A massless particle in a sum of two powers: local-energy bounds for a nonlocal operator

In the continuum in three dimensions (ħ = c = 1), H = |p| + V(r), where |p| = √(−∇²) and V = r³ + 4√r. Bound the lowest level E for ℓ = 0, ℓ = 1 and ℓ = 3. Gaps are relative to the kinetic energy.

Bounds are rounded outwards (lower ones down, upper ones up); bounds on L may have an extra margin. Gaps come from the printed numbers.

Dividing out r^ℓ turns each sector into the radial problem in D = 3 + 2ℓ dimensions. The kernel of |p| is negative off the diagonal, so Barta's inequality survives: E ≥ inf L, with L = V + (|p|ψ)/ψ, for any positive ψ. Take ψ = z^h Q(z), with z = a²/(a² + r²), h = (D + 1)/2 and a polynomial Q. Since z^h is the Poisson kernel, |p| acts on it by a derivative in a, and further derivatives give |p|z^(h+j) = z^h Tⱼ(z)/a, with T₀ = 2hz − 1 and Tⱼ₊₁ = Tⱼ + [Tⱼ/2 − (1 − z)(hTⱼ + zTⱼ′)]/(h + j). For each number of terms, a is chosen anew and linear programs choose Q, which is rounded to integers, and interval arithmetic proves each infimum. The tables show L at a few radii, the Ritz upper bound from the same functions, and the gap between the two bounds.

For ℓ = 0, D = 3, and the recursion starts with T₀ = −1 + 4z, T₁ = −1/4 − 2z + 6z², T₂ = −1/8 − z/2 − 3z² + 8z³ and T₃ = −5/64 − z/4 − 3z²/4 − 4z³ + 10z⁴.
- a = 0.6 and Q = 1 give L = V + (−5 + 20z)/3 ≥ 4.81, tightest at r ≈ 0.77. This ψ has ⟨|p|⟩ = 5/2 and ⟨V⟩ ≈ 3.1053.
- a = 0.5 and Q = 15 − 22z + 11z² give L = V + (−87 + 788z − 1320z² + 704z³)/(4Q) ≥ 5.26, tightest at r ≈ 0.75.
- a = 0.6 and Q = 1 + 27153z − 89017z² + 132971z³ − 99111z⁴ + 30084z⁵ give L ≥ 5.366, tightest at r ≈ 0 and 0.70.
- With two or four terms the search removed under 15% of the error, so no bound is listed.
terms | L(0.1) | L(0.3) | L(0.6) | L(1.2) | L(3) | lower | upper | gap | lower bound's time
1 | 6.09 | 5.88 | 4.98 | 5.78 | 32.52 | 4.81 | 5.606 | 35% | 4 ms
3 | 6.00 | 5.29 | 5.32 | 6.17 | 32.77 | 5.26 | 5.563 | 13% | 0.1 s
6 | 6.018 | 5.369 | 5.367 | 5.841 | 29.26 | 5.366 | 5.4468 | 3.5% | 0.3 s
With up to eight terms Ritz reaches 5.4433, which leaves a gap of 3.4% of the kinetic energy, itself about 2.29.

For ℓ = 1, D = 5, and the recursion starts with T₀ = −1 + 6z, T₁ = −1/6 − 2z + 8z², T₂ = −1/16 − 3z/8 − 3z² + 10z³ and T₃ = −1/32 − 3z/20 − 3z²/5 − 4z³ + 12z⁴.
- a = 0.8 and Q = 1 give L = V + (−5 + 30z)/4 ≥ 6.25, tightest at r = 0. This ψ has ⟨|p|⟩ = 25/8 and ⟨V⟩ ≈ 4.0158.
- a = 0.8 and Q = 2 + z give L = V + (−65 + 300z + 240z²)/(24Q) ≥ 6.47, tightest at r ≈ 0.88.
- a = 0.6 and Q = 17 − 31z + 17z² give L = V + (−3095 + 37830z − 71760z² + 40800z³)/(144Q) ≥ 6.77, tightest at r ≈ 0.87.
- a = 0.8 and Q = 1 + 14674z − 25400z² + 12851z³ give L = V + (−605165 − 10437432z + 89223072z² − 146593920z³ + 74021760z⁴)/(384Q) ≥ 6.869, tightest at r ≈ 0, 0.46 and 0.89.
- a = 1 and Q = 1 − 15z + 122z² − 102z³ − 72z⁴ + 85z⁵ give L ≥ 6.881, tightest at r ≈ 0.55 and 1.0.
terms | L(0.15) | L(0.4) | L(0.8) | L(1.5) | L(4) | lower | upper | gap | lower bound's time
1 | 7.55 | 7.34 | 6.59 | 8.68 | 71.04 | 6.25 | 7.141 | 28% | 5 ms
2 | 7.86 | 7.48 | 6.51 | 8.52 | 70.91 | 6.47 | 7.113 | 20% | 90 ms
3 | 8.68 | 6.81 | 6.79 | 8.73 | 71.02 | 6.77 | 7.076 | 9.7% | 0.1 s
4 | 7.733 | 6.898 | 6.884 | 8.329 | 67.65 | 6.869 | 6.977 | 3.4% | 0.2 s
6 | 7.914 | 7.048 | 6.922 | 7.548 | 65.59 | 6.881 | 6.9698 | 2.8% | 0.2 s
With up to eight terms Ritz reaches 6.9693, which leaves a gap of 2.8% of the kinetic energy, itself about 3.16.

For ℓ = 3, D = 9, and the recursion starts with T₀ = −1 + 10z, T₁ = −1/10 − 2z + 12z², T₂ = −1/40 − z/4 − 3z² + 14z³ and T₃ = −1/112 − z/14 − 3z²/7 − 4z³ + 16z⁴.
- a = 1 and Q = 1 give L = V + (−1 + 10z) ≥ 8.99, tightest at r ≈ 0 and 1.0. This ψ has ⟨|p|⟩ = 9/2 and ⟨V⟩ ≈ 5.0196.
- a = 0.8 and Q = 7 − 15z + 9z² give L = V + (−229 + 3910z − 8280z² + 5040z³)/(32Q) ≥ 9.15, tightest at r ≈ 0.58 and 0.97.
- a = 1 and Q = 1 + 16032z − 28819z² + 14286z³ give L = V + (−141579 − 3621755z + 38180580z² − 64485400z³ + 32000640z⁴)/(140Q) ≥ 9.2, tightest at r ≈ 0, 0.56 and 0.92.
- a = 1.2 and Q = 43 − 435z + 1500z² − 1869z³ + 838z⁴ − 36z⁵ give L ≥ 9.317, tightest at r ≈ 0.71 and 1.1.
- With two terms the search removed under 15% of the error, so no bound is listed.
terms | L(0.2) | L(0.5) | L(1) | L(2.5) | L(5) | lower | upper | gap | lower bound's time
1 | 10.41 | 9.95 | 9.00 | 22.33 | 133.3 | 8.99 | 9.520 | 11% | 10 ms
3 | 13.44 | 9.26 | 9.16 | 22.32 | 133.3 | 9.15 | 9.430 | 6.0% | 0.1 s
4 | 10.06 | 9.22 | 9.21 | 21.65 | 131.1 | 9.2 | 9.354 | 3.3% | 0.1 s
6 | 10.425 | 9.482 | 9.326 | 21.66 | 134.3 | 9.317 | 9.3428 | 0.56% | 0.3 s
With up to eight terms Ritz reaches 9.3423, which leaves a gap of 0.55% of the kinetic energy, itself about 4.64.

The step from ℓ = 0 to ℓ = 1 is between 1.43 and 1.61.